# A lower bound from sets of anticommuting Pauli strings: two C–C σ bonds of isopentane

Isopentane (C₅H₁₂, SMILES CCC(C)C, with its heavy atoms numbered from the left). Bond lengths in Å: C2–C3, C3–C4 1.53. We keep 4 electrons in 4 atom-centred combinations of RHF/6-31G orbitals, and freeze the other 38. They are 1 = sp(C3→C4), 2 = sp(C4→C3), 3 = sp(C2→C3), 4 = sp(C3→C2). Only the Coulomb integrals (pp|qq) and the larger exchange integrals (pq|pq) are kept, and the mean field of the others is included in h.

H = Σ h_pq E_pq + ½ Σ (pq|rs) (E_pq E_rs − δ_qr E_ps), where E_pq = a†_p↑ a_q↑ + a†_p↓ a_q↓. It is defined by these rounded integrals, in units of 10 millihartree, with h_pq = h_qp and (pq|rs) = (qp|rs) = (rs|pq). Any others are zero.
h11 = −188, h22 = −153, h33 = −152, h44 = −188, h12 = −42, h13 = −5, h14 = −5, h23 = −6, h24 = −5, h34 = −42
(11|11) = 80, (11|22) = 48, (11|33) = 37, (11|44) = 65, (22|22) = 77, (22|33) = 25, (22|44) = 36, (33|33) = 79, (33|44) = 49, (44|44) = 80
(14|14) = 7

Proved bounds are rounded outwards, and the gaps between them come from the printed numbers. Means, estimates and other approximate numbers below are rounded one at a time, so a list of them can miss its exact total in the last digit, and one that shows as zero may just be small. The bounds and gains that are used to compare choices come from unrounded coefficients, so a proof with rounded ones can differ from them. Choices that are combined are tuned again together, so their gains do not simply add.

The aim is to bound the lowest energy E with two up and two down electrons from below, mainly by using which terms of H anticommute.

## Pauli strings

Give each spin orbital a qubit, and write a string as its 4 up qubits, a dot and its 4 down qubits. The Jordan–Wigner mapping turns an occupation into (1 − Z)/2, and a hop a†_p a_q + a†_q a_p into (XZ…ZX + YZ…ZY)/2, running from p to q. With fixed numbers of up and down electrons, exchanging X and Y in a half that has an even number of each, as all of ours do, leaves a string's mean unchanged, and so does exchanging the two halves, in a ground state that is even or odd under reversing all spins. So we may add up the coefficients of such equivalent strings, and later use whichever of them is convenient. Then E is the mean, in that ground state, of
−345.5 + 1.5 ZIII·IIII + 5.5 IZII·IIII + 1.5 IIZI·IIII + 1.5 IIIZ·IIII + 24 ZZII·IIII + 18.5 ZIZI·IIII + 29 ZIIZ·IIII + 20 ZIII·ZIII + 24 ZIII·IZII + 18.5 ZIII·IIZI + 32.5 ZIII·IIIZ + 12.5 IZZI·IIII + 18 IZIZ·IIII + 19.25 IZII·IZII + 12.5 IZII·IIZI + 18 IZII·IIIZ + 24.5 IIZZ·IIII + 19.75 IIZI·IIZI + 24.5 IIZI·IIIZ + 20 IIIZ·IIIZ − 84 XXII·IIII − 10 XZXI·IIII − 10 XZZX·IIII − 12 IXXI·IIII − 10 IXZX·IIII − 84 IIXX·IIII + 7 XZZX·XZZX

Each string P has P² = 1, so 1 ± P = (1 ± P)²/2 is a square. Bounding every string by itself gives E ≥ −345.5 − 562.5 = −908.

## A trial state

H is small enough to diagonalize numerically, so we use the ground state and its energy to choose a short trial state, allowing up to nine configurations and 36 determinants in all. For an upper bound, mix these configurations, where |02↑↓⟩ means a†_2↑ a†_2↓ a†_3↑ a†_4↓ acting on the vacuum, and so on:
φ1 = |↑↓↑↓⟩ − |↑↓↓↑⟩ − |↓↑↑↓⟩ + |↓↑↓↑⟩
φ2 = |02↑↓⟩ − |02↓↑⟩
φ3 = |↑↓02⟩ − |↓↑02⟩
φ4 = |0202⟩
φ5 = |↑↓20⟩ − |↓↑20⟩
φ6 = |0220⟩
φ7 = |20↑↓⟩ − |20↓↑⟩
φ8 = |2020⟩
φ9 = |2002⟩
The determinant |↑↓↑↓⟩ has the energy −188 − 153 − 152 − 188 + 48 + 37 + 65 + 25 + 36 + 49 = −421. By the Slater–Condon rules, the lower triangle of ⟨φi|H + 421|φj⟩ is
φ1: −14
φ2: −168, 46
φ3: −168, 0, 54
φ4: 0, −84, −84, 40
φ5: −168, 0, 0, 0, 54
φ6: 0, −84, 0, 0, −84, 67
φ7: −168, 0, 0, 0, 0, 0, 62
φ8: 0, 0, 0, 0, −84, 0, −84, 48
φ9: 0, 0, −84, 0, 0, 0, −84, 0, 75
Take ψ = 50 φ1 + 43 φ2 + 42 φ3 + 39 φ4 + 42 φ5 + 34 φ6 + 40 φ7 + 36 φ8 + 31 φ9. Then ⟨ψ|H + 421|ψ⟩ = −4158691 and ⟨ψ|ψ⟩ = 28888, so E ≤ −421 − 4158691/28888 ≤ −564.95.

## Using the numbers of electrons

A term c P wastes |c| + c ⟨P⟩, which we work out, like the later slacks and sums of squares, from unrounded means. In ψ, the strings with only Z waste about 291.2, because they can't all take their best signs at once, and the others waste 51.8. But the numbers of electrons are fixed, so
M↑ = ZIII·IIII + IZII·IIII + IIZI·IIII + IIIZ·IIII
is zero. So we can add ½ (M B + B M) for any B, which is the product M B without the pairs of strings that anticommute. Each string in B adds its coefficient to all its products with a single Z, so it can reduce several of them at once. We can also subtract a product (1 ± P)(1 ± P′) of commuting strings, which is a square, and wastes little if one factor nearly vanishes in ψ. We let B have a constant, each single Z and each hop with a nonzero (pq|rr), and allow every product in which P and P′ are single Z, or are ZZ that share a Z. We expect good multiples to cancel the strings whose signs are wrong for ψ, and to leave large ones with the right sign, as the next step will need those. To find the multiples, we don't use ψ, but look ahead, and tune them for a high bound together with sets of anticommuting strings of any size, with a small penalty on the products. We keep those multiples throughout, though others may suit single strings or pairs better. With multiples that were tuned numerically, together with anticommuting sets, adding
M↑ (−1.5 − 14 ZIII·IIII − 4.25 IZII·IIII − 8.25 IIZI·IIII − 15 IIIZ·IIII − 14.5 IIII·ZIII − 6.25 IIII·IZII − 6.25 IIII·IIZI − 18 IIII·IIIZ)
and subtracting
3.25(1 + ZZII·IIII)(1 + ZIII·IZII) + 0.25(1 + IIZZ·IIII)(1 + IIZI·IIZI)
leaves the constant −390.5 and these strings.

| string | coefficient | mean in ψ |
| --- | --- | --- |
| IZII·IIII | 4 | −0.03 |
| ZZII·IIII | 2.5 | −1.00 |
| ZIZI·IIII | −3.75 | 0.02 |
| ZIII·ZIII | 5.5 | −0.18 |
| ZIII·IIZI | −2.25 | 0.02 |
| IZIZ·IIII | −1.25 | 0.02 |
| IZII·IZII | 9.75 | −0.18 |
| IZII·IIIZ | −6.25 | 0.02 |
| IIZZ·IIII | 1 | −1.00 |
| IIZI·IIZI | 13.25 | −0.17 |
| IIIZ·IIIZ | 2 | −0.17 |
| XXII·IIII | −84 | 0.98 |
| XZXI·IIII | −10 | 0.00 |
| XZZX·IIII | −10 | 0.00 |
| IXXI·IIII | −12 | 0.00 |
| IXZX·IIII | −10 | 0.00 |
| IIXX·IIII | −84 | 0.98 |
| XZZX·XZZX | 7 | 0.00 |

The products waste about 0.0. Now the strings with only Z waste about 42.2 and the others 51.8, and bounding each by itself gives E ≥ −390.5 − 268.5 = −659.

## Pairs of anticommuting strings

Two strings anticommute when the number of places at which they have different letters, neither of them I, is odd. If all the strings in A = Σ c P anticommute with each other, their cross terms cancel and A² = Σ c². So for any r ≥ √(Σ c²), r + A ≥ (r + A)²/2r ≥ 0, and the whole set costs r in place of Σ |c|. We take r to be that root, rounded up. A small term x that joins a large term z then adds only about x²/2z. So we expect a string whose mean is small to do best with a partner that is large and already has the right sign. A large string can be divided among several sets, and it is best divided in proportion to the sizes of its partners.

Searching numerically through the 63 inequivalent pairs for the best bound, and then dropping any that add little, gives these.

| set | r | slack in ψ |
| --- | --- | --- |
| 4 IZII·IIII − 6.8 XXII·IIII | 7.89 | 1.09 |
| 5.5 ZIII·ZIII − 9.3 XXII·IIII | 10.81 | 0.69 |
| 9.75 IZII·IZII − 16.5 XXII·IIII | 19.17 | 1.21 |
| −16.9 XXII·IIII − 10 XZXI·IIII | 19.64 | 3.05 |
| 2.5 ZZII·IIII − 1.5 IXXI·IIII | 2.92 | 0.42 |
| −17.6 XXII·IIII − 10.5 IYYI·IIII | 20.5 | 3.22 |
| −16.9 XXII·IIII − 10 IYZY·IIII | 19.64 | 3.05 |
| −3.75 ZIZI·IIII − 7.1 IIXX·IIII | 8.03 | 0.95 |
| 2 IIIZ·IIIZ − 3.8 IIXX·IIII | 4.3 | 0.22 |
| −10 XZZX·IIII − 18.9 IIXX·IIII | 21.39 | 2.78 |
| 13.25 IIZI·IIZI − 25 IIYY·IIII | 28.3 | 1.44 |
| −6.25 IZII·IIIZ − 11.8 IIII·IIXX | 13.36 | 1.59 |
| −2.25 ZIII·IIZI − 4.2 IIII·IIYY | 4.77 | 0.58 |
| −13.2 IIXX·IIII + 7 XZZX·XZZX | 14.95 | 1.96 |

That leaves, outside any set,
−1.25 IZIZ·IIII + IIZZ·IIII
whose sizes add up to 2.25, with a slack of about 1.22 in ψ.
Hence E ≥ −390.5 − 7.89 − 10.81 − 19.17 − 19.64 − 2.92 − 20.5 − 19.64 − 8.03 − 4.3 − 21.39 − 28.3 − 13.36 − 4.77 − 14.95 − 2.25 = −588.42.

## Larger sets

The same square shows that the means of anticommuting strings obey the uncertainty relation Σ ⟨P⟩² ≤ 1. The bound above, with its best shares, would be reached if each string had the mean −c/r of its set, or ±1 outside any set. A larger set can help only if those means break the relation. Repeat the numerical search, with sets of any size. Its result includes nine larger sets. The table has the three with the largest r, and for comparison four random sets, cut to their three largest strings. The last column is what each would add alone to the pairs' bound (computed, not proved).

| source | strings | means that reach the bound | their sum of squares | the same sum in ψ | gain |
| --- | --- | --- | --- | --- | --- |
| the search | IIZI·IIZI, XZXI·IIII, IXXI·IIII, IIYY·IIII | −0.47, 0.51, 0.51, 0.88 | 1.52 | 1.00 | 5.6 |
| the search | IZII·IZII, XXII·IIII, IYYI·IIII, IYZY·IIII | −0.51, 0.86, 0.51, 0.51 | 1.52 | 1.00 | 6.0 |
| the search | IZII·IIIZ, IIII·XZZX, IIII·IXZX, IIII·IIXX | 0.47, 0.47, 0.51, 0.88 | 1.48 | 0.97 | 5.1 |
| random | ZZII·IIII, XZXI·IIII, XZZX·IIII | −0.86, 0.51, 0.47 | 1.22 | 1.00 | 0.3 |
| random | ZIZI·IIII, IIXX·IIII, XZZX·XZZX | 0.47, 0.88, −0.47 | 1.22 | 0.97 | 1.3 |
| random | IIZZ·IIII, XZXI·IIII, IXXI·IIII | −1.00, 0.51, 0.51 | 1.52 | 1.00 | 0.3 |
| random | IIZZ·IIII, IXXI·IIII, IXZX·IIII | −1.00, 0.51, 0.51 | 1.52 | 1.00 | 0.3 |

In full, that search gives these sets.

| set | r | slack in ψ |
| --- | --- | --- |
| 5.5 ZIII·ZIII − 17.5 XXII·IIII − 2.4 XZXI·IIII − 3.4 XZZX·IIII | 18.82 | 0.65 |
| 4 IZII·IIII − 11.7 XXII·IIII − 1.6 IYYI·IIII − 1.6 IYZY·IIII | 12.58 | 0.97 |
| 9.75 IZII·IZII − 28.4 XXII·IIII − 3.9 IYYI·IIII − 3.8 IYZY·IIII | 30.52 | 0.88 |
| 2 IIIZ·IIIZ − 1.6 XZZX·IIII − 1.1 IXZX·IIII − 8.5 IIXX·IIII | 8.95 | 0.24 |
| 13.25 IIZI·IIZI − 6.4 XZXI·IIII − 6.5 IXXI·IIII − 49 IIYY·IIII | 51.58 | 1.09 |
| −6.25 IZII·IIIZ − 5 IIII·XZZX − 3.5 IIII·IXZX − 26.5 IIII·IIXX | 27.91 | 1.67 |
| −3.75 ZIZI·IIII − 13.1 XXII·IIII + 3.4 XZZX·XZZX | 14.05 | 1.10 |
| −1.25 IZIZ·IIII − 4.4 XXII·IIII + 1.2 XZZX·XZZX | 4.73 | 0.38 |
| −2.25 ZIII·IIZI − 8.9 XXII·IIII − 1.2 XZXI·IIII + 2.4 XZZX·XZZX | 9.57 | 0.78 |

That leaves, outside any set,
2.5 ZZII·IIII + IIZZ·IIII
whose sizes add up to 3.5, with a slack of about 0.00 in ψ.
Hence E ≥ −390.5 − 18.82 − 12.58 − 30.52 − 8.95 − 51.58 − 27.91 − 14.05 − 4.73 − 9.57 − 3.5 = −572.71.

## Result

So −572.71 ≤ E ≤ −564.95 is proved for this Hamiltonian. The window is 7.76 wide (about 78 millihartree). Diagonalizing in floating point gives E ≈ −565.10, which isn't part of the proof.

# The same method for two C–C σ bonds of isopentane with its C2–C3 bond stretched to 2.05 Å

Isopentane (C₅H₁₂, SMILES CCC(C)C, with its heavy atoms numbered from the left), with its C2–C3 bond stretched from 1.53 to 2.05 Å. Bond lengths in Å: C3–C4 1.53. We keep 4 electrons in 4 atom-centred combinations of RHF/6-31G orbitals, and freeze the other 38. They are 1 = sp(C3→C4), 2 = sp(C4→C3), 3 = sp(C2→C3), 4 = sp(C3→C2). Only the Coulomb integrals (pp|qq) and the larger exchange integrals (pq|pq) are kept, and the mean field of the others is included in h.

H = Σ h_pq E_pq + ½ Σ (pq|rs) (E_pq E_rs − δ_qr E_ps), where E_pq = a†_p↑ a_q↑ + a†_p↓ a_q↓. It is defined by these rounded integrals, in units of 10 millihartree, with h_pq = h_qp and (pq|rs) = (qp|rs) = (rs|pq). Any others are zero.
h11 = −178, h22 = −148, h33 = −128, h44 = −170, h12 = −42, h13 = −2, h14 = −6, h23 = −3, h24 = −2, h34 = −20
(11|11) = 81, (11|22) = 49, (11|33) = 29, (11|44) = 61, (22|22) = 78, (22|33) = 22, (22|44) = 35, (33|33) = 67, (33|44) = 37, (44|44) = 69
(14|14) = 6

The aim is to bound the lowest energy E with two up and two down electrons from below, mainly by using which terms of H anticommute.

## Pauli strings

Give each spin orbital a qubit, and write a string as its 4 up qubits, a dot and its 4 down qubits. With fixed numbers of up and down electrons, exchanging X and Y in a half that has an even number of each, as all of ours do, leaves a string's mean unchanged, and so does exchanging the two halves, in a ground state that is even or odd under reversing all spins. So we may add up the coefficients of such equivalent strings, and later use whichever of them is convenient. Then E is the mean, in that ground state, of
−320.25 + 1.5 ZIII·IIII + 3 IZII·IIII + 6.5 IIZI·IIII + 5.5 IIIZ·IIII + 24.5 ZZII·IIII + 14.5 ZIZI·IIII + 27.5 ZIIZ·IIII + 20.25 ZIII·ZIII + 24.5 ZIII·IZII + 14.5 ZIII·IIZI + 30.5 ZIII·IIIZ + 11 IZZI·IIII + 17.5 IZIZ·IIII + 19.5 IZII·IZII + 11 IZII·IIZI + 17.5 IZII·IIIZ + 18.5 IIZZ·IIII + 16.75 IIZI·IIZI + 18.5 IIZI·IIIZ + 17.25 IIIZ·IIIZ − 84 XXII·IIII − 4 XZXI·IIII − 12 XZZX·IIII − 6 IXXI·IIII − 4 IXZX·IIII − 40 IIXX·IIII + 6 XZZX·XZZX

Bounding every string by itself gives E ≥ −320.25 − 476.25 = −796.5.

## A trial state

H is small enough to diagonalize numerically, so we use the ground state and its energy to choose a short trial state, allowing up to nine configurations and 36 determinants in all. For an upper bound, mix these configurations, where |02↑↓⟩ means a†_2↑ a†_2↓ a†_3↑ a†_4↓ acting on the vacuum, and so on:
φ1 = |↑↓↑↓⟩ − |↑↓↓↑⟩ − |↓↑↑↓⟩ + |↓↑↓↑⟩
φ2 = |02↑↓⟩ − |02↓↑⟩
φ3 = |20↑↓⟩ − |20↓↑⟩
φ4 = |↑↓20⟩ − |↓↑20⟩
φ5 = |2020⟩
φ6 = |0220⟩
φ7 = |↑↓02⟩ − |↓↑02⟩
φ8 = |0202⟩
φ9 = |2002⟩
The determinant |↑↓↑↓⟩ has the energy −178 − 148 − 128 − 170 + 49 + 29 + 61 + 22 + 35 + 37 = −391. By the Slater–Condon rules, the lower triangle of ⟨φi|H + 391|φj⟩ is
φ1: −12
φ2: −168, 52
φ3: −168, 0, 58
φ4: −80, 0, 0, 54
φ5: 0, 0, −40, −84, 43
φ6: 0, −40, 0, −84, 0, 72
φ7: −80, 0, 0, 0, 0, 0, 58
φ8: 0, −40, 0, 0, 0, 0, −84, 42
φ9: 0, 0, −40, 0, 0, 0, −84, 0, 77
Take ψ = 20 φ1 + 17 φ2 + 16 φ3 + 14 φ4 + 13 φ5 + 11 φ6 + 14 φ7 + 13 φ8 + 10 φ9. Then ⟨ψ|H + 391|ψ⟩ = −406179 and ⟨ψ|ψ⟩ = 4033, so E ≤ −391 − 406179/4033 ≤ −491.71.

## Using the numbers of electrons

A term c P wastes |c| + c ⟨P⟩, which we work out, like the later slacks and sums of squares, from unrounded means. In ψ, the strings with only Z waste about 268.8, because they can't all take their best signs at once, and the others waste 36.0. But the numbers of electrons are fixed, so
M↑ = ZIII·IIII + IZII·IIII + IIZI·IIII + IIIZ·IIII
is zero. So we can add ½ (M B + B M) for any B, which is the product M B without the pairs of strings that anticommute. With multiples that were tuned numerically, together with anticommuting sets, adding
M↑ (−3 − 15.75 ZIII·IIII − 8.75 IZII·IIII − 2.25 IIZI·IIII − 11.75 IIIZ·IIII − 18.5 IIII·ZIII − 6 IIII·IZII − 5 IIII·IIZI − 11.5 IIII·IIIZ)
and subtracting
2.5(1 + IIZI·IIII)(1 + IIIZ·IIII) + 0.5(1 + IIZI·IIII)(1 + IIII·IIZI) + 0.25(1 − ZIZI·IIII)(1 − ZIII·IIZI) + 2(1 + IIZZ·IIII)(1 + IIZI·IIZI)
leaves the constant −364 and these strings.

| string | coefficient | mean in ψ |
| --- | --- | --- |
| ZIII·IIII | −1.5 | 0.02 |
| ZIZI·IIII | −3.25 | 0.03 |
| ZIII·ZIII | 1.75 | −0.18 |
| ZIII·IIZI | −8.75 | 0.03 |
| ZIII·IIIZ | 0.5 | −0.03 |
| IZIZ·IIII | −3 | 0.03 |
| IZII·IZII | 13.5 | −0.18 |
| IIZI·IIZI | 9 | −0.33 |
| IIIZ·IIIZ | 5.75 | −0.33 |
| XXII·IIII | −84 | 0.98 |
| XZXI·IIII | −4 | 0.00 |
| XZZX·IIII | −12 | 0.00 |
| IXXI·IIII | −6 | 0.00 |
| IXZX·IIII | −4 | 0.00 |
| IIXX·IIII | −40 | 0.94 |
| XZZX·XZZX | 6 | 0.00 |

The products waste about 0.5. Now the strings with only Z waste about 38.8 and the others 36.0, and bounding each by itself gives E ≥ −364 − 203 = −567.

## Pairs of anticommuting strings

Searching numerically through the 53 inequivalent pairs for the best bound, and then dropping any that add little, gives these.

| set | r | slack in ψ |
| --- | --- | --- |
| −1.5 ZIII·IIII − 2.3 XXII·IIII | 2.75 | 0.46 |
| −3.25 ZIZI·IIII − 4.9 XXII·IIII | 5.88 | 0.98 |
| 1.75 ZIII·ZIII − 2.6 XXII·IIII | 3.14 | 0.27 |
| −8.75 ZIII·IIZI − 13.2 XXII·IIII | 15.84 | 2.64 |
| −3 IZIZ·IIII − 4.5 XXII·IIII | 5.41 | 0.91 |
| 13.5 IZII·IZII − 20.4 XXII·IIII | 24.47 | 2.00 |
| −18.1 XXII·IIII − 12 XZZX·IIII | 21.72 | 3.97 |
| −9 XXII·IIII − 6 IYYI·IIII | 10.82 | 1.99 |
| 5.75 IIIZ·IIIZ − 10.1 IIXX·IIII | 11.63 | 0.21 |
| 9 IIZI·IIZI − 15.9 IIYY·IIII | 18.28 | 0.32 |
| −4 IIII·IXZX − 7 IIII·IIXX | 8.07 | 1.49 |
| −4 IIII·XZXI − 7 IIII·IIYY | 8.07 | 1.49 |
| −9 XXII·IIII + 6 XZZX·XZZX | 10.82 | 1.99 |

That leaves, outside any set,
0.5 ZIII·IIIZ
whose sizes add up to 0.5, with a slack of about 0.49 in ψ.
Hence E ≥ −364 − 2.75 − 5.88 − 3.14 − 15.84 − 5.41 − 24.47 − 21.72 − 10.82 − 11.63 − 18.28 − 8.07 − 8.07 − 10.82 − 0.5 = −511.4.

## Larger sets

Repeat the numerical search, with sets of any size. Its result includes eight larger sets. The table has the three with the largest r, and for comparison three random sets, cut to their three largest strings. The last column is what each would add alone to the pairs' bound (computed, not proved).

| source | strings | means that reach the bound | their sum of squares | the same sum in ψ | gain |
| --- | --- | --- | --- | --- | --- |
| the search | IZII·IZII, XXII·IIII, IYYI·IIII, IYZY·IIII | −0.55, 0.83, 0.55, 0.49 | 1.55 | 1.00 | 4.1 |
| the search | ZIII·IIZI, XXII·IIII, XZXI·IIII, XZZX·IIII | 0.55, 0.83, 0.49, 0.55 | 1.55 | 0.96 | 4.7 |
| the search | IIZI·IIZI, XZXI·IIII, IXXI·IIII, IIYY·IIII | −0.49, 0.49, 0.55, 0.87 | 1.55 | 1.00 | 3.9 |
| random | ZIZI·IIII, XXII·IIII, XZZX·IIII | 0.55, 0.83, 0.55 | 1.31 | 0.96 | 1.5 |
| random | IZIZ·IIII, XXII·IIII, XZZX·IIII | 0.55, 0.83, 0.55 | 1.31 | 0.96 | 1.4 |
| random | XXII·IIII, XZXI·IIII, XZZX·IIII | 0.83, 0.49, 0.55 | 1.24 | 0.96 | 1.5 |

In full, that search gives these sets.

| set | r | slack in ψ |
| --- | --- | --- |
| 1.75 ZIII·ZIII − 4.9 XXII·IIII − 0.4 XZXI·IIII − 1.3 XZZX·IIII | 5.38 | 0.25 |
| −8.75 ZIII·IIZI − 24.7 XXII·IIII − 1.7 XZXI·IIII − 6.3 XZZX·IIII | 27.01 | 2.53 |
| 13.5 IZII·IZII − 32.1 XXII·IIII − 3.5 IYYI·IIII − 2.6 IYZY·IIII | 35.1 | 1.15 |
| 5.75 IIIZ·IIIZ − 4.4 XZZX·IIII − 1.4 IXZX·IIII − 17.6 IIXX·IIII | 19.09 | 0.62 |
| 9 IIZI·IIZI − 1.6 XZXI·IIII − 2.5 IXXI·IIII − 22.4 IIYY·IIII | 24.33 | 0.26 |
| −3.25 ZIZI·IIII − 9.3 XXII·IIII + 2.5 XZZX·XZZX | 10.17 | 0.95 |
| −3 IZIZ·IIII − 8.6 XXII·IIII + 2.3 XZZX·XZZX | 9.4 | 0.88 |
| −1.5 ZIII·IIII − 4.4 XXII·IIII − 0.3 XZXI·IIII + 1.2 XZZX·XZZX | 4.82 | 0.47 |

That leaves, outside any set,
0.5 ZIII·IIIZ
whose sizes add up to 0.5, with a slack of about 0.49 in ψ.
Hence E ≥ −364 − 5.38 − 27.01 − 35.1 − 19.09 − 24.33 − 10.17 − 9.4 − 4.82 − 0.5 = −499.8.

## Result

So −499.80 ≤ E ≤ −491.71 is proved for this Hamiltonian. The window is 8.09 wide (about 81 millihartree). Diagonalizing in floating point gives E ≈ −492.02, which isn't part of the proof.

# The same method for two C–C σ bonds of isopentane with its C2–C3 bond stretched to 2.90 Å

Isopentane (C₅H₁₂, SMILES CCC(C)C, with its heavy atoms numbered from the left), with its C2–C3 bond stretched from 1.53 to 2.90 Å. Bond lengths in Å: C3–C4 1.53. We keep 4 electrons in 4 atom-centred combinations of RHF/6-31G orbitals, and freeze the other 38. They are 1 = sp(C3→C4), 2 = sp(C4→C3), 3 = sp(C2→C3), 4 = sp(C3→C2). Only the Coulomb integrals (pp|qq) and the larger exchange integrals (pq|pq) are kept, and the mean field of the others is included in h. Off-diagonal elements of h that are smaller than 20 millihartree are dropped.

H = Σ h_pq E_pq + ½ Σ (pq|rs) (E_pq E_rs − δ_qr E_ps), where E_pq = a†_p↑ a_q↑ + a†_p↓ a_q↓. It is defined by these rounded integrals, in units of 10 millihartree, with h_pq = h_qp and (pq|rs) = (qp|rs) = (rs|pq). Any others are zero.
h11 = −168, h22 = −142, h33 = −103, h44 = −150, h12 = −42, h14 = −5, h34 = −8
(11|11) = 81, (11|22) = 48, (11|33) = 21, (11|44) = 57, (22|22) = 78, (22|33) = 17, (22|44) = 34, (33|33) = 58, (33|44) = 26, (44|44) = 59
(14|14) = 6

The aim is to bound the lowest energy E with two up and two down electrons from below, mainly by using which terms of H anticommute.

## Pauli strings

Give each spin orbital a qubit, and write a string as its 4 up qubits, a dot and its 4 down qubits. With fixed numbers of up and down electrons, exchanging X and Y in a half that has an even number of each, as all of ours do, leaves a string's mean unchanged, and so does exchanging the two halves, in a ground state that is even or odd under reversing all spins. So we may add up the coefficients of such equivalent strings, and later use whichever of them is convenient. Then E is the mean, in that ground state, of
−294 + 4.5 ZIII·IIII + 4 IZII·IIII + 10 IIZI·IIII + 6.5 IIIZ·IIII + 24 ZZII·IIII + 10.5 ZIZI·IIII + 25.5 ZIIZ·IIII + 20.25 ZIII·ZIII + 24 ZIII·IZII + 10.5 ZIII·IIZI + 28.5 ZIII·IIIZ + 8.5 IZZI·IIII + 17 IZIZ·IIII + 19.5 IZII·IZII + 8.5 IZII·IIZI + 17 IZII·IIIZ + 13 IIZZ·IIII + 14.5 IIZI·IIZI + 13 IIZI·IIIZ + 14.75 IIIZ·IIIZ − 84 XXII·IIII − 10 XZZX·IIII − 16 IIXX·IIII + 6 XZZX·XZZX

Bounding every string by itself gives E ≥ −294 − 410 = −704.

## A trial state

H is small enough to diagonalize numerically, so we use the ground state and its energy to choose a short trial state, allowing up to nine configurations and 36 determinants in all. For an upper bound, mix these configurations, where |20↑↓⟩ means a†_1↑ a†_1↓ a†_3↑ a†_4↓ acting on the vacuum, and so on:
φ1 = |↑↓↑↓⟩ − |↑↓↓↑⟩ − |↓↑↑↓⟩ + |↓↑↓↑⟩
φ2 = |20↑↓⟩ − |20↓↑⟩
φ3 = |02↑↓⟩ − |02↓↑⟩
φ4 = |↑↓20⟩ − |↓↑20⟩
φ5 = |2020⟩
φ6 = |0220⟩
φ7 = |↑↓02⟩ − |↓↑02⟩
φ8 = |0202⟩
φ9 = |2002⟩
The determinant |↑↓↑↓⟩ has the energy −168 − 142 − 103 − 150 + 48 + 21 + 57 + 17 + 34 + 26 = −360. By the Slater–Condon rules, the lower triangle of ⟨φi|H + 360|φj⟩ is
φ1: −12
φ2: −168, 56
φ3: −168, 0, 58
φ4: −32, 0, 0, 52
φ5: 0, −16, 0, −84, 41
φ6: 0, 0, −16, −84, 0, 74
φ7: −32, 0, 0, 0, 0, 0, 66
φ8: 0, 0, −16, 0, 0, 0, −84, 49
φ9: 0, −16, 0, 0, 0, 0, −84, 0, 80
Take ψ = 20 φ1 + 17 φ2 + 17 φ3 + 9 φ4 + 9 φ5 + 7 φ6 + 8 φ7 + 7 φ8 + 6 φ9. Then ⟨ψ|H + 360|ψ⟩ = −258870 and ⟨ψ|ψ⟩ = 3261, so E ≤ −360 − 258870/3261 ≤ −439.38.

## Using the numbers of electrons

A term c P wastes |c| + c ⟨P⟩, which we work out, like the later slacks and sums of squares, from unrounded means. In ψ, the strings with only Z waste about 243.0, because they can't all take their best signs at once, and the others waste 21.6. But the numbers of electrons are fixed, so
M↑ = ZIII·IIII + IZII·IIII + IIZI·IIII + IIIZ·IIII
is zero. So we can add ½ (M B + B M) for any B, which is the product M B without the pairs of strings that anticommute. With multiples that were tuned numerically, together with anticommuting sets, adding
M↑ (−4.5 − 14 ZIII·IIII − 8 IZII·IIII − 0.5 IIZI·IIII − 10.5 IIIZ·IIII − 13.75 IIII·ZIII − 9.25 IIII·IZII + 0.75 IIII·IIZI − 13.75 IIII·IIIZ)
and subtracting
0.25(1 − IZII·IIII)(1 − IIII·IZII) + 2(1 + IIZI·IIII)(1 + IIIZ·IIII) + 1.75(1 + IIZI·IIII)(1 + IIII·IIZI) + 2(1 + ZZII·IIII)(1 + ZIII·IZII) + 2.5(1 − ZIZI·IIII)(1 − ZIII·IIZI) + (1 + ZIIZ·IIII)(1 + ZIII·IIIZ)
leaves the constant −336.5 and these strings.

| string | coefficient | mean in ψ |
| --- | --- | --- |
| ZIZI·IIII | −1.5 | 0.01 |
| ZIII·ZIII | 6.5 | −0.16 |
| ZIII·IZII | −1 | 0.16 |
| IZIZ·IIII | −1.5 | 0.01 |
| IZII·IZII | 8 | −0.16 |
| IZII·IIIZ | −6 | 0.01 |
| IIZI·IIZI | 11 | −0.69 |
| XXII·IIII | −84 | 0.99 |
| XZZX·IIII | −10 | 0.00 |
| IIXX·IIII | −16 | 0.72 |
| XZZX·XZZX | 6 | 0.00 |

The products waste about 1.7. Now the strings with only Z waste about 25.3 and the others 21.6, and bounding each by itself gives E ≥ −336.5 − 151.5 = −488.

## Pairs of anticommuting strings

Searching numerically through the 23 inequivalent pairs for the best bound, and then dropping any that add little, gives these.

| set | r | slack in ψ |
| --- | --- | --- |
| −1.5 ZIZI·IIII − 3.1 XXII·IIII | 3.45 | 0.37 |
| 6.5 ZIII·ZIII − 13.5 XXII·IIII | 14.99 | 0.64 |
| −ZIII·IZII − 2.1 XXII·IIII | 2.33 | 0.10 |
| −1.5 IZIZ·IIII − 3.1 XXII·IIII | 3.45 | 0.37 |
| 8 IZII·IZII − 16.6 XXII·IIII | 18.43 | 0.79 |
| −6 IZII·IIIZ − 12.4 XXII·IIII | 13.78 | 1.47 |
| −20.8 XXII·IIII − 10 XZZX·IIII | 23.08 | 2.57 |
| 11 IIZI·IIZI − 16 IIXX·IIII | 19.42 | 0.32 |
| −12.4 XXII·IIII + 6 XZZX·XZZX | 13.78 | 1.55 |

Hence E ≥ −336.5 − 3.45 − 14.99 − 2.33 − 3.45 − 18.43 − 13.78 − 23.08 − 19.42 − 13.78 = −449.21.

## Larger sets

Repeat the numerical search, with sets of any size. Its result includes five larger sets. The table has the three with the largest r, and for comparison four random sets, cut to their three largest strings. The last column is what each would add alone to the pairs' bound (computed, not proved).

| source | strings | means that reach the bound | their sum of squares | the same sum in ψ | gain |
| --- | --- | --- | --- | --- | --- |
| the search | ZIII·ZIII, XXII·IIII, XZZX·IIII | −0.43, 0.90, 0.43 | 1.19 | 1.00 | 1.9 |
| the search | IZII·IIIZ, XXII·IIII, XZZX·XZZX | 0.43, 0.90, −0.43 | 1.19 | 0.97 | 1.5 |
| the search | IZIZ·IIII, XXII·IIII, XZZX·IIII | 0.43, 0.90, 0.43 | 1.19 | 0.97 | 0.6 |
| random | ZIZI·IIII, XXII·IIII, XZZX·IIII | 0.43, 0.90, 0.43 | 1.19 | 0.97 | 0.6 |
| random | ZIZI·IIII, XXII·IIII, XZZX·XZZX | 0.43, 0.90, −0.43 | 1.19 | 0.97 | 0.6 |
| random | IZIZ·IIII, XXII·IIII, XZZX·XZZX | 0.43, 0.90, −0.43 | 1.19 | 0.97 | 0.6 |
| random | IZII·IIIZ, IIII·XZZX, IIII·IIXX | 0.43, 0.43, 0.82 | 1.06 | 0.52 | 0.0 |

In full, that search gives these sets.

| set | r | slack in ψ |
| --- | --- | --- |
| 8 IZII·IZII − 21.6 XXII·IIII | 23.04 | 0.46 |
| 6.5 ZIII·ZIII − 26.3 XXII·IIII − 7.2 XZZX·IIII | 28.04 | 1.07 |
| −ZIII·IZII − 4 XXII·IIII − 1.1 XZZX·IIII | 4.27 | 0.17 |
| −1.5 IZIZ·IIII − 6.1 XXII·IIII − 1.7 XZZX·IIII | 6.51 | 0.47 |
| 11 IIZI·IIZI − 16 IIXX·IIII | 19.42 | 0.32 |
| −1.5 ZIZI·IIII − 5.2 XXII·IIII + 1.2 XZZX·XZZX | 5.55 | 0.40 |
| −6 IZII·IIIZ − 20.8 XXII·IIII + 4.8 XZZX·XZZX | 22.18 | 1.58 |

Hence E ≥ −336.5 − 23.04 − 28.04 − 4.27 − 6.51 − 19.42 − 5.55 − 22.18 = −445.51.

## Result

So −445.51 ≤ E ≤ −439.38 is proved for this Hamiltonian. The window is 6.13 wide (about 61 millihartree). Diagonalizing in floating point gives E ≈ −439.98, which isn't part of the proof.